Four bosons on a ring with a barrier

Four bosons (ħ = m = 1) move in the continuum on a ring of circumference 12, with −6 ≤ x ≤ 6, in the potential v(x) = 0.2χ[−0.25, 0.25], where χ is 1 on its interval and 0 elsewhere. They have the softened dipolar repulsion w(r) = 2/(r² + 1)^(3/2) along the chord r = (12/π)|sin(πΔx/12)|. E is the lowest level without flux. What does a flux Φ of half a quantum do?

Bounds, including those on w and one-particle levels, are rounded outwards (lower ones down, upper ones up). Gaps come from the printed numbers.

The lowest one-particle levels are:
Φ | orbital | free wavenumber | energy to first order in v | certified at least
0 | 1 | 0 | 0 + 0.008 | 0.006
0 | 2, 3 | ±(1/6)π | 0.137 + 0.008 ± 0.008 | 0.137, 0.153
0 | 4, 5 | ±(1/3)π | 0.548 + 0.008 ± 0.008 | 0.548, 0.564
½ | 1, 2 | ±(1/12)π | 0.034 + 0.008 ± 0.008 | 0.034, 0.049
Dropping w gives E ≥ 4 × 0.006 = 0.024, and w ≥ w(12/π) ≥ 0.032 for each of six pairs raises that to 0.216.

A preliminary trial state gives E ≤ 1.28. Bazley's inequality w ≥ P[P(w + c)⁻¹P]⁻¹P − c holds for any projection P and shift c > 0. If P keeps the orbital products with energy under the cutoff 1.28 + 6c, all others stay at or above 1.28, and a finite matrix gives the bound. Projected singly, the pairs in the orbitals (1,1,1,1), even or odd under exchange, would trade means for harmonic means:
pair | number | ⟨w⟩ | 1/⟨1/(w + 0.02)⟩ − 0.02
(1,1) even | 6 | 0.352 | 0.085
First order is about 0.024 + 6 × 0.352 ≈ 2.136. The cutoff 1.4 keeps 50 states and gives 1.073. The best trial state's main configurations in the first eight orbitals have these uncertified weights.
orbitals | energy | in that matrix's lowest state | in the best trial state
(1,1,1,1) | 4 × 0.006 = 0.024 | 0.5240 | 0.5118
(1,1,2,2) | 2 × 0.006 + 2 × 0.137 = 0.286 | 0.1368 | 0.1185
(1,1,3,3) | 2 × 0.006 + 2 × 0.153 = 0.318 | 0.1195 | 0.1045
(1,2,3,4) | 0.006 + 0.137 + 0.153 + 0.548 = 0.844 | 0.0589 | 0.0513
(1,2,2,5) | 0.006 + 2 × 0.137 + 0.564 = 0.844 | 0.0323 | 0.0250
(1,1,1,3) | 3 × 0.006 + 0.153 = 0.171 | 0.0240 | 0.0248
(1,1,4,4) | 2 × 0.006 + 2 × 0.548 = 1.108 | 0.0220 | 0.0246
all others | – | 0.0825 | 0.1395

Rayleigh–Ritz gives upper bounds, and gaps are relative to w's effect, 1.21.
c | cutoff | states | lower | upper | gap | time
0.02 | 1.4 | 50 | 1.07 | 1.37 | 25% | 30 ms
0.2 | 2.48 | 128 | 1.198 | 1.269 | 5.9% | 40 ms
0.5 | 4.28 | 354 | 1.2289 | 1.2365 | 0.63% | 0.10 s
1 | 7.28 | 896 | 1.23393 | 1.23476 | 0.069% | 0.42 s
So 1.23393 ≤ E ≤ 1.23476. The trial state has ⟨Σw⟩ ≈ 0.875 and largest natural occupations 2.807, 0.453, 0.435, 0.132.

The same method encloses the other state.
state | bound without w | main orbitals and weight | lower | upper | minus E
lowest level at Φ = ½ | 0.136 | (1,1,2,2), 37% | 1.36372 | 1.36453 | [0.12896, 0.13060]
The flux raises the ground state by between 0.12896 and 0.13060.

Other repulsions give:
w | ground state at Φ = 0 | at Φ = ½ | shift
0.2/(r² + 1)^(3/2) | [0.21163, 0.21199] | [0.3448, 0.3460] | [0.13281, 0.13437]
0.5/(r² + 1)^(3/2) | [0.4334, 0.4355] | [0.5678, 0.5699] | [0.1323, 0.1365]
1/(r² + 1)^(3/2) | [0.7396, 0.7436] | [0.8726, 0.8766] | [0.1290, 0.1370]
3/(r² + 1)^(3/2) | [1.63744, 1.63792] | [1.76493, 1.76538] | [0.12701, 0.12794]